A Landau-level droplet of five bosons at L = 7 with Gaussian repulsion: bounds from smaller clusters

Five bosons in the plane are restricted to one Landau level, with orbitals of angular momentum 0, 1, 2, … and total angular momentum L = 7, which leaves 13 states. A pair of relative angular momentum m (even) has the energy V_m = (1/2)^m, as for a Gaussian potential in the lowest level. Bound the least interaction energy E.

After allowing for any numerical error, bounds are rounded outwards (lower ones down, upper ones up), the certificate's constant down, and the first term of each S(x) up. Gaps come from the printed numbers.

The energy is Σ V_m n_m, where n_m ≥ 0 is the mean number of pairs with that m, so conditions on the n_m bound it from below. The m of the 10 pairs sum to 5/2 times the part of L that isn't in the centre of mass, so Σ m n_m ≤ 5·7/2 = 17.5, a mean m ≤ 7/4. The optimum, on the convex hull of V_m, is n₀ = 1.25 and n₂ = 8.75, with V₀ = 1 and V₂ = 0.25, so E ≥ 1.25·1 + 8.75·0.25 → 3.43.

The guiding-centre structure factor at wave number √x is a mean square. Averaged over directions, that says S(x) = 2.5 exp(x/2) + Σ n_m L_m(x) ≥ 0, with Laguerre's L_m. With the first term rounded up, that optimum has S(1.5) ≈ 5.3 + 1.25·1.000 + 8.75·(−0.875) ≈ −1.1. Imposing it at 19 points up to x = 5 gives 3.69, at n₀ ≈ 1.70, n₂ ≈ 7.85 and n₄ ≈ 0.450 (rounded afterwards). The rounded certificate is V_m ≥ 0.7713 − 0.1607 m + 0.2286 L_m(1.5) for m = 0, 2, …, 6, so E ≥ 10·0.7713 − 0.1607·17.5 − 0.2286·5.3 ≥ 3.68. The unrounded certificate, which isn't printed, proves the stronger 3.69.

Clusters give another bound. Let e_k(M) be the least energy of k particles with angular momentum M. Any k of the five have the same energy per pair as the whole, and a mean internal M ≤ 7(k − 1)/4, so the lower convex hull of e_k over all M ≤ 7 bounds that energy. Only M near the mean are listed, but the hull also takes in the others, bounded by diagonalization or by the hull for k − 1.
k = 3, mean M ≤ 7/2: for M = 0 to 7, e₃ ≥ 3, 3, 1.875, 1.3125, 1.3125, 1.1367, 0.5093, 0.5093. The one internal state at M = 3 has (3 V₀ + 9 V₂)/4. The hull rests on M = 3 and 6, so E ≥ (10/3)·[(5/6)·1.3125 + (1/6)·0.5093] ≥ 3.92.
k = 4, mean M ≤ 21/4: for M = 1 to 7, e₄ ≥ 5.9999, 4.5, 3.75, 3, 2.9999, 2.3179, 2.1029. The hull rests on M = 4 and 6, so E ≥ (10/6)·[(3/8)·3 + (5/8)·2.3179] ≥ 4.28.

From above, the best single configuration, in the orbitals 1⁴ 3¹ (exponents are occupations), has n₀, n₂, …, n₆ ≈ 5.00, 3.00, 2.00, 0 and, from all its unrounded n_m, E ≤ 5.88. Diagonalization gives 3.55, 4.21, 2.17, 0.06 and E ≤ 4.75.
bound | largest matrix | E ≥ | gap/4.75 | time
pairs | 1 | 3.43 | 28% | –
pairs and S(x) | 1 | 3.69 | 22% | <1 ms
k = 3 | 8 | 3.92 | 17% | 5 ms
k = 4 | 11 | 4.28 | 9.9% | 4 ms

For L = 4 to 9, the best of these methods, rerun at each L, put E in [6.25, 6.26], [5.31, 5.32], [4.71, 5.16], [4.28, 4.75], [3.84, 3.92], [3.41, 3.69]. So it falls strictly on reaching L = 5, 6, 8 and 9, where the lowest state can't be a centre-of-mass excitation.